Does a stack of five dielectric layers reflect at every angle up to 90°?

An infinite stack of period 1 has thicknesses d = 0.4, 0.05, 0.05, 0.1 and 0.4 and permittivities ε = 5, 4, 10, 12.5 and 8. Let ν be the period over the vacuum wavelength, and λ = (2πν)². Light that has angle θ in vacuum obeys −(p u′)′ = λ w u, with p = 1 and w = ε − sin²θ for TE waves, or p = 1/ε and w = 1 − sin²θ/ε for TM waves. The first gap runs from ν₁ to ν₂. Is any frequency in it for both polarizations and all θ ≤ 90°?

Bounds are rounded outwards (lower ones down, upper ones up). Percentages come from the printed numbers.

As θ grows w falls, so by min–max every edge rises, and only ν₂ at 0° and ν₁ at 90° matter. At 0° the two polarizations have the same bands, so start there with TE. The edges are the two lowest antiperiodic eigenvalues λⱼ = 1/xⱼ, and by Hadamard's theorem the period's transfer matrix has (2 + tr T)/4 = Π(1 − λxⱼ). A layer with r = d/p, m = wd and φ² = λrm multiplies (u, pu′) by [[cos φ, r sin φ/φ], [−λm sin φ/φ, cos φ]]. The running product T is a power series with exact rational coefficients, shown here cut short and rounded:

through layer | r | m | T₁₁ | T₁₂ | T₂₁ | T₂₂
1 | 0.4 | 2 | 1 − 0.4λ + 0.026667λ² | 0.4 − 0.053333λ | −2λ + 0.26667λ² | 1 − 0.4λ + 0.026667λ²
2 | 0.05 | 0.2 | 1 − 0.505λ + 0.042171λ² | 0.45 − 0.075417λ | −2.2λ + 0.357λ² | 1 − 0.485λ + 0.039471λ²
3 | 0.05 | 0.5 | 1 − 0.6275λ + 0.066818λ² | 0.5 − 0.1055λ | −2.7λ + 0.63908λ² | 1 − 0.7225λ + 0.084205λ²
4 | 0.1 | 1.25 | 1 − 0.96λ + 0.17622λ² | 0.6 − 0.21108λ | −3.95λ + 1.6183λ² | 1 − 1.41λ + 0.27491λ²
5 | 0.4 | 3.2 | 1 − 3.18λ + 1.8433λ² | 1 − 1.2444λ | −7.15λ + 7.9009λ² | 1 − 3.97λ + 2.3306λ²

The full, unrounded product has
(2 + tr T)/4 ≈ 1 − 1.7875 λ + 1.043474 λ² − 0.2426297 λ³ + 0.03017774 λ⁴ − 0.002334026 λ⁵ + …

The xⱼ are the Green's operator's eigenvalues, all positive, and Newton's identities give its traces sₙ = Σ xⱼⁿ:
s₁ = Σr Σm/4 = 1×7.15/4 = 1.7875
s₂ ≈ 1.7875 s₁ − 1.043474 × 2 ≈ 1.108208
s₃ ≈ 1.7875 s₂ − 1.043474 s₁ + 0.2426297 × 3 ≈ 0.8436011
s₄ ≈ 1.7875 s₃ − 1.043474 s₂ + 0.2426297 s₁ − 0.03017774 × 4 ≈ 0.6645404
s₅ ≈ 1.7875 s₄ − 1.043474 s₃ + 0.2426297 s₂ − 0.03017774 s₁ + 0.002334026 × 5 ≈ 0.5342017

Since x₁ ≤ s₁, ν₁ ≥ 0.119 (Lyapunov, Krein). The ratio sₙ/sₙ₋₁ bounds x₁ from below, being a weighted mean of the xⱼ. Likewise the roots of (s₃ − xs₂)(s₅ − xs₄) = (s₄ − xs₃)² are Ritz values, and bound x₁ and x₂ from below. From these s₂ to s₅, x² − 1.26682x + 0.364687 ≈ 0, so x₁ ≥ 0.82451 and x₂ ≥ 0.442. Each leaves less of s₅ for the other: x₁⁵ + x₂⁵ ≤ s₅, with x₂ ≤ x₁, gives x₁ ≤ 0.87651 and x₂ ≤ 0.688. The exact traces confirm all four. Without rounding, in terms of ν = 1/(2π√x), and ending at other traces, against a true gap of about 0.03264 (uncertified, from the roots of 2 + tr T):

last trace | ν₁ | ν₂ | share of the gap proved
1 | ≥ 0.119 | ≥ 0.168 | none
2 | [0.155, 0.203] | ≥ 0.184 | none
3 | [0.163, 0.183] | ≥ 0.185 | 6.13%
4 | [0.167, 0.179] | [0.187, 0.476] | 24.5%
5 | [0.1699, 0.1753] | [0.192, 0.240] | 51.2%
6 | [0.17185, 0.17274] | [0.2007, 0.2090] | 85.7%
7 | [0.172190, 0.172278] | [0.2042, 0.2054] | 97.8%
8 | [0.1722238, 0.1722322] | [0.20477, 0.20494] | 99.7%
9 | [0.1722270, 0.1722279] | [0.204856, 0.204878] | 99.96%

For TM at 90°:

through layer | r | m | T₁₁ | T₁₂ | T₂₁ | T₂₂
1 | 2 | 0.32 | 1 − 0.32λ + 0.017067λ² | 2 − 0.21333λ | −0.32λ + 0.034133λ² | 1 − 0.32λ + 0.017067λ²
2 | 0.2 | 0.0375 | 1 − 0.38775λ + 0.025176λ² | 2.2 − 0.28508λ | −0.3575λ + 0.047380λ² | 1 − 0.39875λ + 0.026363λ²
3 | 0.5 | 0.045 | 1 − 0.57775λ + 0.053919λ² | 2.7 − 0.51108λ | −0.4025λ + 0.069020λ² | 1 − 0.509λ + 0.044070λ²
4 | 1.25 | 0.092 | 1 − 1.1384λ + 0.18361λ² | 3.95 − 1.3265λ | −0.4945λ + 0.14708λ² | 1 − 0.8149λ + 0.125669λ²
5 | 3.2 | 0.35 | 1 − 3.2808λ + 1.6394λ² | 7.15 − 6.7436λ | −0.8445λ + 0.88776λ² | 1 − 2.7574λ + 1.3566λ²

The full, unrounded product has
(2 + tr T)/4 ≈ 1 − 1.50954375 λ + 0.74900940 λ² − 0.14817085 λ³ + 0.015686046 λ⁴ − 0.0010328583 λ⁵ + …

s₁ = Σr Σm/4 = 7.15×0.8445/4 = 1.50954375
s₂ ≈ 1.50954375 s₁ − 0.74900940 × 2 ≈ 0.78070353
s₃ ≈ 1.50954375 s₂ − 0.74900940 s₁ + 0.14817085 × 3 ≈ 0.49235623
s₄ ≈ 1.50954375 s₃ − 0.74900940 s₂ + 0.14817085 s₁ − 0.015686046 × 4 ≈ 0.31940518
s₅ ≈ 1.50954375 s₄ − 0.74900940 s₃ + 0.14817085 s₂ − 0.015686046 s₁ + 0.0010328583 × 5 ≈ 0.21053967

From these s₂ to s₅, x² − 1.023299x + 0.2362262 ≈ 0, so x₁ ≥ 0.67152 and x₂ ≥ 0.351. Then x₁ ≤ 0.72852 and x₂ ≤ 0.595. The exact traces confirm all four. Without rounding, in terms of ν = 1/(2π√x), and ending at other traces, against a true gap of about 0.02912:

last trace | ν₁ | ν₂ | share of the gap proved
1 | ≥ 0.129 | ≥ 0.183 | none
2 | [0.169, 0.222] | ≥ 0.201 | none
3 | [0.179, 0.201] | ≥ 0.201 | none
4 | [0.183, 0.198] | [0.203, 0.564] | 17.2%
5 | [0.1864, 0.1943] | [0.206, 0.269] | 40.2%
6 | [0.1893, 0.1910] | [0.214, 0.225] | 79.0%
7 | [0.18996, 0.19014] | [0.2183, 0.2199] | 96.7%
8 | [0.190030, 0.190049] | [0.21904, 0.21925] | 99.6%
9 | [0.1900377, 0.1900395] | [0.219144, 0.219170] | 99.9%

So ν₁ at 90° lies in [0.1900377, 0.1900395] for TM, and nine traces likewise put it in [0.18339, 0.18340] for TE, against [0.204856, 0.204878] for ν₂ at 0°. Hence 0.1900395 < ν < 0.204856 is in the gap throughout, which is 45% of the gap proved at 0°.